Pairing of 9 active electrons in shells of a circular disc: quasi-spin bounds

Above one frozen level, the model keeps six levels at ε = 0, 1.1, 1.5, 2.6, 3.4, 4.3 (in model units), with room for 2, 2, 1, 2, 2, 2 time-reversed pairs. Of the 9 electrons, one in level 4 stays unpaired (seniority 1), and its fixed energy 2.6 is left out. With p_j pairs in level j, and S₊ = Σ S_j₊ creating a pair in any state,
H = 2.2 p₂ + 3 p₃ + 5.2 p₄ + 6.8 p₅ + 8.6 p₆ − G S₊S₋, G = 2.
Bound the lowest energy E in this sector.

Bounds are rounded outwards (lower ones down, upper ones up), and the terms that go into them to the safe side. Gaps come from the printed numbers, unless stated otherwise.

Blocking leaves Ω = 2, 2, 1, 1, 2, 2 places for 4 pairs. The levels are quasi-spins 1, 1, 1/2, 1/2, 1, 1, with S_j₊S_j₋ = p_j(Ω_j − p_j + 1). The Fermi sea p = (2, 2, 0, 0, 0, 0) gives E ≤ 4.4 − 2·(2·1 + 2·1) = −3.6. The total quasi-spin is ≤ 5, so its Casimir gives S₊S₋ ≤ 4·7 = 28 and E ≥ 4.4 − 2·28 = −51.6. The state φ that attains 28 fills each level to 2/5, and has energy (2/5)·43.4 − 56 ≤ −38.6.

Cauchy–Schwarz. With weights w = 0.21, 0.23, 0.11, 0.1, 0.18, 0.17 of sum 1, S₊S₋ ≤ Σ S_j₊S_j₋/w_j, so H ≥ Σ f_j(p_j) with convex f_j:
f₁ = −(2/0.21) p(3 − p), increments −19.0, 0
f₂ = 2.2 p − (2/0.23) p(3 − p), increments −15.2, 2.2
f₃ = 3 p − (2/0.11) p(2 − p), increments −15.2
f₄ = 5.2 p − (2/0.1) p(2 − p), increments −14.8
f₅ = 6.8 p − (2/0.18) p(3 − p), increments −15.4, 6.8
f₆ = 8.6 p − (2/0.17) p(3 − p), increments −14.9, 8.6
The 4 smallest increments end at −15.2 (next: −14.9) and give p = (1, 1, 1, 0, 1, 0), so E ≥ −19.05 − 15.2 − 15.19 + 0 − 15.43 + 0 ≥ −64.9.

Pair vibrations (RPA). Close the lowest three levels, with five pairs and energy 7.4. Let b = S_j₋/√Ω_j above and S_j₊/√Ω_j below. Then b†b is at most the number of excitations and [b, b†] ≤ 1, so Bogoliubov's sum of squares for true bosons, if stable, still bounds H from below. Give the bosons the coupling 0.2, and bound the other 1.8 of G by the Casimir. The modes solve
2/z + 2/(z − 2.2) + 1/(z − 3) + 1/(5.2 − z) + 2/(6.8 − z) + 2/(8.6 − z) = 1/0.2.
At z = 3.71 the left side is at most 0.5391 + 1.3246 + 1.4085 + 0.6712 + 0.6473 + 0.4090 < 1/0.2, so this chemical potential is stable, and the roots below that are ≤ 0.36, 2.58 and 3.71. Their shifts from the closed levels give the zero-point energy, and the missing pair counts at the chemical potential, so E ≥ 7.4 − 3.71 − (0.36 − 0) − (2.58 − 2.2) − (3.71 − 3) − 1.8·28 ≥ −48.2.

Two-level pieces. Write H as a sum of five pieces, each with one step of the spectrum and a share of G, so that E is at least the sum of their minima. With q pairs above level k, a piece is tridiagonal in q, for two quasi-spins that Perron–Frobenius makes maximal.
k | piece | quasi-spins | q | lowest ≥
1 | 2.2 q − 0.48 S₊S₋ | 1, 4 | 2 to 4 | −6.849
2 | 0.8 q − 0.22 S₊S₋ | 2, 3 | 0 to 4 | −4.430
3 | 2.2 q − 0.56 S₊S₋ | 5/2, 5/2 | 0 to 4 | −11.856
4 | 1.6 q − 0.4 S₊S₋ | 3, 2 | 0 to 4 | −9.040
5 | 1.8 q − 0.34 S₊S₋ | 4, 1 | 0 to 2 | −8.444
Piece 1 has diagonal (−3.28, −3, −0.8) and off-diagonal −0.48·(6, √40). Shifted by 6.849, its pivots are 3.57, 1.52, 0.0057 > 0.
Piece 2 has diagonal (−0.88, −1.84, −1.92, −1.12, 0.56) and off-diagonal −0.22·(√24, √60, √72, √48). Shifted by 4.430, its pivots are 3.55, 2.26, 1.23, 0.469, 0.037 > 0.
Piece 5 has diagonal (−6.8, −5, −1.84) and off-diagonal −0.34·(√40, 6). Shifted by 8.444, its pivots are 1.64, 0.631, 0.012 > 0.
Summing all five, E ≥ −40.62.

Barta. No off-diagonal element of H is positive, so E is at least the least local energy Hψ/ψ of any ψ > 0. With the amplitude Π x_j^p_j on each placement of the 4 pairs, Hψ/ψ = Σ 2ε_j p_j − G[4 + (Σ p_j/x_j)(Σ (Ω_j − p_j) x_j)]. For x = 1, 0.883, 0.844, 0.756, 0.706, 0.654, the five lowest of the 61 fillings p and the highest are
(0, 2, 1, 1, 0, 0): 12.6 − 2·(4 + 4.773·4.72) ≥ −40.46
(2, 2, 0, 0, 0, 0): 4.4 − 2·(4 + 4.26501·4.32) ≥ −40.45
(0, 0, 0, 1, 2, 1): 27.4 − 2·(4 + 5.6847·5.264) ≥ −40.45
(2, 1, 1, 0, 0, 0): 5.2 − 2·(4 + 4.3174·4.359) ≥ −40.44
(0, 0, 0, 1, 1, 2): 29.2 − 2·(4 + 5.7973·5.316) ≥ −40.44
(2, 0, 0, 0, 0, 2): 17.2 − 2·(4 + 5.0582·4.778) ≥ −39.14
So E ≥ −40.46.

The projected BCS state (S₁₊ + 0.89 S₂₊ + 0.86 S₃₊ + 0.77 S₄₊ + 0.71 S₅₊ + 0.65 S₆₊)⁴|blocked⟩/4! has a squared norm of about 41.4, the t⁴ coefficient of (1 + t)² (1 + 0.7921 t)² (1 + 0.7396 t) (1 + 0.5929 t) (1 + 0.5041 t)² (1 + 0.4225 t)². It has ⟨p⟩ ≈ 1.04, 0.906, 0.434, 0.375, 0.667, 0.584 and, from unrounded values, Σ 2ε_j⟨p_j⟩ ≤ 14.7946 and ⟨S₊S₋⟩ ≥ 27.3654, so E ≤ 14.7946 − 2·27.3654 ≤ −39.936. Barta's least and greatest local energies Hψ/ψ for a converged ψ > 0 (61 components, 20 ms) give −39.938 ≤ E ≤ −39.937, with ⟨p⟩ ≈ 1.04, 0.910, 0.432, 0.372, 0.665, 0.584. That upper bound is a gain of 36.337 on the sea, of which this projected state misses 0.0028%.

The column G = 2 gives the gap from each lower bound above to −39.937, as a share of that gain. The other two use their own gains, and retuned, unrounded bounds.
method | G = 0.5 | G = 2 | G = 8 | time
Casimir | 212% | 32% | 7.0% | <1 ms
Cauchy–Schwarz | 124% | 69% | 54% | 40 ms
bosons | 122% | 23% | 5.1% | 0.2 s
two-level pieces | 40% | 1.9% | 0.097% | 0.1 s
Barta | 27% | 1.4% | 0.074% | 30 ms